Ground-state bootstrap of two capacitively coupled Josephson junctions

Superconducting islands 1 and 2 and the ground, 0, are joined by the junctions 1–0 and 2–0. A junction of the default area, 1, has capacitance C and Josephson energy 2, in units of e²/2C. A further capacitance 0.5C joins 1–2. H = 4nᵀc⁻¹n + V, where c is the capacitance matrix in units of C, nⱼ = −i ∂/∂φⱼ counts Cooper pairs, with no cut-off, and
  V = −2 cos φ₁ − 2 cos φ₂.
Bound the ground energy E₀ on both sides.

Bounds, including derived ones, are rounded outwards (lower ones down, upper ones up). Gaps and growth factors come from the printed numbers.

Here c = [1.5, −0.5; −0.5, 1.5], so the charging energy is 3n₁² + 2n₁n₂ + 3n₂². The ground state is invariant under (φ₁, φ₂) → (−φ₁, −φ₂) and (φ₁, φ₂) → (φ₂, φ₁). For an angle θ, write i[H, θ] = 2κm with [θ, m] = i, and V′ = i[m, V]. The stationarity of m sin tθ is the recursion 2κt⟨m cos tθ m⟩ = ⟨V′ sin tθ⟩ − ½κt³⟨cos tθ⟩. For instance, at t = 1:
  θ = φ₁: κ = 3, m = (3n₁ + n₂)/3, V′ = (6 sin φ₁ + 2 sin φ₂)/3
    ⟨m cos θ m⟩ = (6 − 9⟨cos φ₁⟩ − 6⟨cos 2φ₁⟩ − 2⟨cos(φ₁ + φ₂)⟩ + 2⟨cos(φ₁ − φ₂)⟩)/36

For a real periodic F, H is the local energy ε = (H exp F)/exp F plus a positive form in the operators ∂ⱼ − ∂ⱼF. Take
  F = 0.4 cos φ₁ + 0.4 cos φ₂
  ∂₁F = −0.4 sin φ₁
  ∂₂F = −0.4 sin φ₂
  ε = −0.48 − 0.8 cos φ₁ − 0.8 cos φ₂ + 0.24 cos 2φ₁ + 0.16 cos(φ₁ + φ₂) − 0.16 cos(φ₁ − φ₂) + 0.24 cos 2φ₂
A sum of squares proves ε ≥ −1.79, so E₀ ≥ −1.79. With more harmonics,
  F = 0.52 cos φ₁ + 0.52 cos φ₂ − 0.02 cos 2φ₁ − 0.01 cos(φ₁ + φ₂) + 0.05 cos(φ₁ − φ₂) − 0.02 cos 2φ₂
  ε = −0.8214 − 0.4088 cos φ₁ − 0.4088 cos φ₂ + 0.1656 cos 2φ₁ + 0.1984 cos(φ₁ + φ₂) − 0.0736 cos(φ₁ − φ₂) + 0.1656 cos 2φ₂ − 0.0624 cos 3φ₁ − 0.0416 cos(2φ₁ + φ₂) + 0.0728 cos(2φ₁ − φ₂) − 0.0416 cos(φ₁ + 2φ₂) + 0.0728 cos(φ₁ − 2φ₂) − 0.0624 cos 3φ₂ + 0.0024 cos 4φ₁ + 0.0016 cos(3φ₁ + φ₂) − 0.004 cos(3φ₁ − φ₂) + 0.002 cos(2φ₁ + 2φ₂) + 0.0034 cos(2φ₁ − 2φ₂) + 0.0016 cos(φ₁ + 3φ₂) − 0.004 cos(φ₁ − 3φ₂) + 0.0024 cos 4φ₂
Now ε ≥ −1.41, so E₀ ≥ −1.41.

At level L, an operator O combines products of up to L of V's exponentials, and of up to L − 1 with one nⱼ. Every state has ⟨O†O⟩ ≥ 0, and the ground state is stationary and has ⟨O†[H, O]⟩ ≥ 0 too. The least and greatest ⟨H⟩ that they allow bound E₀, by exactly checked semidefinite duals. The gap is from the lower bound to the best trial energy, relative to the energy gained from V, −E₀ ≈ 1.16.

L | operators | lower, from ⟨O†O⟩ alone | lower | upper | gap | seconds
1 | 7 | −1.582 | −1.384 | none | 0.19 | 0.09
2 | 23 | −1.197 | −1.1613 | −0.256 | 0.0025 | 0.1
3 | 51 | −1.1617 | −1.158438 | −0.673 | 1.6×10⁻⁵ | 0.4

Trial states give E₀ ≤ −1.145 (a product state) and E₀ ≤ −1.158420 (all |nⱼ| ≤ 15). The bootstrap's upper bound can't pass about −0.86, the ground energy with n shifted by (0.5, 0.5), whose commutators are the same. With constraints left out at level 2:

restriction | lower | distance from the best trial energy grows by
no exponential multiplies an nⱼ | −1.201 | ×15
only multiples of one term's angle | −1.1662 | ×2.7
⟨O†[H, O]⟩ ≥ 0 only at level 1, stationarity kept | −1.194 | ×12
no product of two exponentials | −1.216 | ×20

The constraints bound other means too. The last two columns are uncertified.

mean of | certified at level 2, with ⟨H⟩ ≤ the trial energy | an optimum of ⟨O†O⟩ ≥ 0 at level 1 | product state
cos φ₁ | [0.503, 0.530] | 0.59 | 0.50
n₁² | [0.147, 0.167] | 0.14 | 0.14
n₁n₂ | [−0.0205, −0.0127] | −0.023 | 0 within 10⁻⁴

O = −sin φ₁ + sin φ₂ has zero mean, ⟨O[H, O]⟩ ≤ 2.834 and ⟨O²⟩ ≥ 0.792, so E₁ − E₀ ≤ 3.579 (diagonalization gives 3.000). Second-order perturbation theory gives −1.333, which is provably too low. The harmonic approximation min V + ½Σω, with min V ≈ −4 and ω ≈ 2.83, 4, gives −0.585, which is provably too high.